Klein–Gordon levels of a spinless particle in a Woods–Saxon well, from both sides

In the continuum in three dimensions (ħ = c = 1, unit mass), (E − V)²ψ = (1 − ∇²)ψ with V = −0.8/(1 + e^(r − 6)). Bound the lowest positive E for ℓ = 0, ℓ = 1 and ℓ = 2. Errors are relative to the binding energy 1 − E.

Bounds are rounded outwards (lower ones down, upper ones up). Errors come from the printed numbers.

In each sector, and for any φ(r), completing a square gives 1 − ∇² ≥ M = 1 + φ′ + (2ℓ + 2)φ/r − φ². A solution needs (E − V)² ≥ M somewhere, and V ≤ 0, so E ≥ inf L with L = V + √M. From above, a trial energy E < 1 is at or above the level once ⟨(E − V)²⟩ ≥ 1 + ⟨p²⟩ in some state, so any reduced radial function u gives E ≤ ⟨V⟩ + √(1 + ⟨p²⟩ − ⟨V²⟩ + ⟨V⟩²). From a simple start, and with coefficients from convex optimization, each step adds the term that does best and can be rounded and proved in interval arithmetic, with near ties going to the shorter formula. A few of the others, picked by rank, are compared with it, using unrounded and uncertified optima. The tables give L at a few radii, the lower bound's error, and the time to round and prove it. Errors are measured from the middle of a validated node count's interval.

Take ℓ = 0.
1. With φ = 0.3, M = 0.6/r + 0.91 and L ≥ 0.291, tightest at r ≈ 2.9.
2. Adding r/(100 + r²) removes 61% of the error. That gain would be 88% as large with e^(−0.2r) and 35% with r/√(4 + r²). The constant drops out. With φ = 13r/(100 + r²), M = 1 + 39/(100 + r²) − 195r²/(100 + r²)² and L ≥ 0.336, tightest at r ≈ 3.3.
3. Adding r/(25 + r²) removes 65% of the error. That gain would be 53% as large with r/√(4 + r²) and 2.2% with r/(0.1 + r). With φ = 26r/(100 + r²) − 3.75r/(25 + r²), M = 1 − 11.25/(25 + r²) + 78/(100 + r²) − 6.5625r²/(25 + r²)² + 195r²/((100 + r²)(25 + r²)) − 728r²/(100 + r²)² and L ≥ 0.355, tightest at r ≈ 0 and 3.7.
A node count gives 0.365225 < E < 0.365226.
step | L(0.6) | L(1.7) | L(2.9) | L(4.2) | L(6) | error | time
1 | 0.586 | 0.335 | 0.291 | 0.340 | 0.605 | 12% | 30 ms
2 | 0.379 | 0.362 | 0.339 | 0.354 | 0.552 | 4.6% | 60 ms
3 | 0.357 | 0.363 | 0.359 | 0.359 | 0.469 | 1.6% | 0.1 s
u = r e^(−0.48r) has ⟨p²⟩ = 0.2304, ⟨V⟩ ≈ −0.6990 and ⟨V²⟩ ≈ 0.5150, so the root is about 1.0973 and E ≤ 0.399 (5.3%). u = r e^(−0.0707r²) has ⟨p²⟩ ≈ 0.212100, ⟨V⟩ ≈ −0.731440 and ⟨V²⟩ ≈ 0.543403, so the root is about 1.097133 and E ≤ 0.36570 (0.075%). The Schrödinger level, near 0.37368 with its rest mass, is too high by about 1.3%.

Take ℓ = 1.
1. With φ = 0.5, M = 2/r + 0.75 and L ≥ 0.408, tightest at r ≈ 3.7.
2. Adding r/(100 + r²) removes 57% of the error. That gain would be 83% as large with r e^(−0.1r). The constant drops out. With φ = 17r/(100 + r²), M = 1 + 85/(100 + r²) − 323r²/(100 + r²)² and L ≥ 0.456, tightest at r ≈ 4.0.
3. Adding r/(25 + r²) removes 47% of the error. That gain would be 69% as large with r e^(−0.2r). With φ = 26r/(100 + r²) − 3.3r/(25 + r²), M = 1 − 16.5/(25 + r²) + 130/(100 + r²) − 4.29r²/(25 + r²)² + 171.6r²/((100 + r²)(25 + r²)) − 728r²/(100 + r²)² and L ≥ 0.473, tightest at r ≈ 3.8.
A node count gives 0.492344 < E < 0.492345.
step | L(1) | L(2.5) | L(3.6) | L(4.8) | L(7) | error | time
1 | 0.864 | 0.468 | 0.409 | 0.465 | 0.803 | 17% | 30 ms
2 | 0.551 | 0.497 | 0.460 | 0.480 | 0.711 | 7.2% | 60 ms
3 | 0.486 | 0.484 | 0.474 | 0.495 | 0.661 | 3.8% | 0.1 s
u = r² e^(−0.64r) has ⟨p²⟩ = 0.4096, ⟨V⟩ ≈ −0.6477 and ⟨V²⟩ ≈ 0.4544, so the root is about 1.1725 and E ≤ 0.525 (6.4%). u = r² e^(−0.0797r²) has ⟨p²⟩ ≈ 0.398500, ⟨V⟩ ≈ −0.683659 and ⟨V²⟩ ≈ 0.481868, so the root is about 1.176444 and E ≤ 0.49279 (0.088%).

Take ℓ = 2.
1. With φ = 0.7, M = 4.2/r + 0.51 and L ≥ 0.542, tightest at r ≈ 4.2.
2. Adding r e^(−r) removes 37% of the error. That gain would be 60% as large with e^(−0.5r). With φ = 0.8 − 1.7r e^(−r), M = 4.8/r + 0.36 − 11.9e^(−r) + 4.42r e^(−r) − 2.89r²e^(−2r) and L ≥ 0.573, tightest at r ≈ 4.4.
A node count gives 0.626594 < E < 0.626595.
step | L(2) | L(3.1) | L(4.2) | L(5.3) | L(7) | error | time
1 | 0.830 | 0.607 | 0.542 | 0.607 | 0.838 | 23% | 30 ms
2 | 0.675 | 0.632 | 0.575 | 0.615 | 0.816 | 14% | 70 ms
u = r³ e^(−0.77r) has ⟨p²⟩ = 0.5929, ⟨V⟩ ≈ −0.5896 and ⟨V²⟩ ≈ 0.3906, so the root is about 1.2450 and E ≤ 0.656 (7.9%). u = r³ e^(−0.0872r²) has ⟨p²⟩ ≈ 0.610400, ⟨V⟩ ≈ −0.634032 and ⟨V²⟩ ≈ 0.422013, so the root is about 1.261104 and E ≤ 0.62708 (0.13%).

Without the node counts, the best bounds above put the steps from one of these levels to the next between 0.107 and 0.138, and between 0.080 and 0.155.